The one-dimensional exponential model of [He–H–H]⁺

Three electrons on a continuous line repel by w(r) = exp(−r/3), in atomic units. Fixed nuclei of charges 2, 1 and 1 at x = −2.5, 0.5 and 2.5 attract each with v(x) = −2 exp(−|x + 2.5|/3) − exp(−|x − 0.5|/3) − exp(−|x − 2.5|/3). E is the lowest doublet. Nuclear repulsion is not included.

Bounds, including those on v, orbital energies and Onsager's cost, are rounded outwards (lower ones down, upper ones up). Gaps and the percentage recovered come from the printed numbers.

Cutting the line at ±10 with Neumann conditions can only lower E, and v ≥ −0.210 outside. With one, two or three electrons out there, their repulsion dropped and the rest bounded as below, the energy is at least −3.671 − 0.210 = −3.881, −2.120 − 2 × 0.210 = −2.540 or −3 × 0.210 = −0.630. So a lower bound for |x| < 10 holds on the whole line, up to −3.881.

At the nuclei, v(−2.5) = −2 − exp(−1) − exp(−5/3) = −2.557, v(0.5) = −2 exp(−1) − 1 − exp(−2/3) = −2.249 and v(2.5) = −2 exp(−5/3) − exp(−2/3) − 1 = −1.891. Inside the cuts, orbitals 1 to 4 have energies of at least −2.120, −1.840, −1.454, −1.118. Dropping w gives E ≥ −2 × 2.120 − 1.840 = −6.080.

Onsager: w is positive definite, so the three electrons with countercharges 1.3, 0.9 and 0.5 at −2.5, 0.5 and 2.5 have energy ≥ 0, self-terms included. In place of their repulsion, v becomes −0.7 exp(−|x + 2.5|/3) − 0.1 exp(−|x − 0.5|/3) − 0.5 exp(−|x − 2.5|/3), at a cost of ½(3 + 1.3² + 0.9² + 0.5²)w(0) + 0.45w(2) + 1.17w(3) + 0.65w(5) ≤ 3.660. The new levels inside the cuts give E ≥ −2 × 0.613 − 0.475 − 3.660 = −5.361, recovering 51% of w's effect (about 1.42).

A preliminary trial state gives E ≤ −4.65. Bazley's inequality w ≥ P[P(w + c)⁻¹P]⁻¹P − c holds for any projection P and shift c > 0. If P keeps the orbital products with energy under the cutoff −4.65 + 3c, all others stay at or above −4.65, and a finite matrix gives the bound. Projected singly, the pairs in the orbitals (1,1,2), even or odd under exchange, would trade means for harmonic means:
pair | number | ⟨w⟩ | 1/⟨1/(w + 0.2)⟩ − 0.2
(1,1) even | 1 | 0.658 | 0.601
(1,2) odd | 1.5 | 0.523 − 0.122 ≈ 0.401 | 0.365
(1,2) even | 0.5 | 0.523 + 0.122 ≈ 0.645 | 0.573
First order is about −6.080 + 0.658 + 1.5 × 0.401 + 0.5 × 0.645 ≈ −4.498. The cutoff −4.05 keeps 45 doublets and gives −4.661. The best trial state's main configurations in the first eight orbitals have these uncertified weights.
orbitals | energy | in that matrix's lowest state | in the best trial state
(1,1,2) | −2 × 2.120 − 1.840 = −6.080 | 0.7416 | 0.7392
(1,1,3) | −2 × 2.120 − 1.454 = −5.694 | 0.1171 | 0.1171
(1,2,3) | −2.120 − 1.840 − 1.454 = −5.414 | 0.0729 | 0.0725
(1,1,4) | −2 × 2.120 − 1.118 = −5.358 | 0.0501 | 0.0509
(1,2,4) | −2.120 − 1.840 − 1.118 = −5.078 | 0.0037 | 0.0039
(1,3,4) | −2.120 − 1.454 − 1.118 = −4.692 | 0.0036 | 0.0038
(2,2,3) | −2 × 1.840 − 1.454 = −5.134 | 0.0028 | 0.0032
all others | – | 0.0082 | 0.0094

Rayleigh–Ritz with walls at ±10 gives upper bounds, and gaps are relative to w's effect, 1.42.
c | cutoff | Neumann states | lower | upper | gap | time
0.2 | −4.05 | 45 | −4.6607 | −4.6558 | 0.35% | 30 ms
0.5 | −3.15 | 119 | −4.6591 | −4.6573 | 0.13% | 40 ms
1 | −1.65 | 398 | −4.65831 | −4.65769 | 0.044% | 0.13 s
2 | 1.35 | 1499 | −4.65799 | −4.65780 | 0.013% | 1.3 s
With fewer states, Neumann cuts at ±4 give −4.809 inside but only −5.293 outside, and walls there give −4.472. Neumann cuts at ±6 give −4.662 inside and −4.469 outside, and walls there give −4.654. Altogether −4.65799 ≤ E ≤ −4.65780.

Moving the three nuclei gives:
spacings | nuclear repulsion | that plus E
2, 1 | w(1) + 2w(2) + 2w(3) = 2.4791 | [−2.91206, −2.91163]
2.5, 1.5 | w(1.5) + 2w(2.5) + 2w(4) = 2.0029 | [−3.00071, −3.00002]
3, 2 | w(2) + 2w(3) + 2w(5) = 1.626927 | [−3.03107, −3.03087]
3.5, 2.5 | w(2.5) + 2w(3.5) + 2w(6) = 1.3281 | [−3.03532, −3.03472]
4.5, 3.5 | w(3.5) + 2w(4.5) + 2w(8) = 0.8966 | [−3.0090, −3.0078]
So along this path the total has a local minimum between (3, 2) and (4.5, 3.5).